The critical coupling of a well with an algebraic tail in three dimensions

(a) A particle in three dimensions has H = p² − λv, with ħ = 1, v = y²(4 − y) and y = 1/(1 + r²). Enclose the coupling λ₁ above which it has a negative level with angular momentum ℓ = 1.
(b) As in (a), with ℓ = 2.

Bounds are rounded outwards (lower ones down, upper ones up). Gaps and percentages come from the rounded numbers as printed.

(a) Writing ψ = rYf(r), with Y a spherical harmonic, makes f a radial function in 5 dimensions, with ∇²f = f″ + 4f′/r and weight r⁴. Below, f, g, h and both sides of the rule for −∇² carry an unwritten factor y^(3/2), which gives the zero-energy decay. Let G invert f ↦ −∇²f; here −∇² takes yⁿ to (4n + 6)[(n + 5/2)yⁿ⁺² − nyⁿ⁺¹]. Then 1/λ₁ is the top eigenvalue of the positive Birman–Schwinger operator K = Gv. The trace of K is ∫rv dr/3 = 7/12, so λ₁ ≥ 12/7 > 1.7142.

For f > 0 and g = Kf, −∇²g = vf, so Barta's inequality and the Rayleigh quotient of g give inf f/g ≤ λ₁ ≤ ∫vfg/∫vg². Integrals use ∫yⁿ⁺¹/∫yⁿ = (2n + 1)/(2(n + 3)) with that factor squared and the weight, in units of ∫y².

With f = 1, vf = 4y² − y³ and g = (1/105)h, where h = 26 − 3y.
  (26 − 3y)(f/g − 105/26) = 315y/26 ≥ 0
  ∫vfh = 104 − 19 + 7/8 = 687/8
  ∫vh² = 2704 − 650 + 56 − 27/16 = 33733/16
So λ₁ ≥ 105/26 > 4.0384 and λ₁ ≤ 105·(687/8)/(33733/16) = 20610/4819 < 4.2769.

So 4.0384 ≤ λ₁ ≤ 4.2769, a gap of 5.6% of λ₁ itself. Numerically (uncertified) λ₁ ≈ 4.27485. On the same scale the lower bounds 1.7142 and 4.0384 miss it by 60% and 5.5%, and the upper by 0.048%.

(b) Writing ψ = r²Yf(r), with Y a spherical harmonic, makes f a radial function in 7 dimensions, with ∇²f = f″ + 6f′/r and weight r⁶. Below, f, g, h and both sides of the rule for −∇² carry an unwritten factor y^(5/2), which gives the zero-energy decay. Let G invert f ↦ −∇²f; here −∇² takes yⁿ to (4n + 10)[(n + 7/2)yⁿ⁺² − nyⁿ⁺¹]. The trace of K is ∫rv dr/5 = 7/20, so λ₁ ≥ 20/7 > 2.857.

Integrals use ∫yⁿ⁺¹/∫yⁿ = (2n + 3)/(2(n + 5)) with that factor squared and the weight, in units of ∫y².

With f = 1, vf = 4y² − y³ and g = (1/315)h, where h = 34 − 5y.
  (34 − 5y)(f/g − 37/4) = 1/2 + 185y/4 ≥ 0
  ∫vfh = 136 − 27 + 45/32 = 3533/32
  ∫vh² = 4624 − 1258 + 495/4 − 275/64 = 223069/64
So λ₁ ≥ 37/4 = 9.25 and λ₁ ≤ 315·(3533/32)/(223069/64) < 9.979.

So 9.250 ≤ λ₁ ≤ 9.979, a gap of 7.3% of λ₁ itself. Numerically (uncertified) λ₁ ≈ 9.9684. On the same scale the lower bounds 2.857 and 9.250 miss it by 71% and 7.2%, and the upper by 0.11%.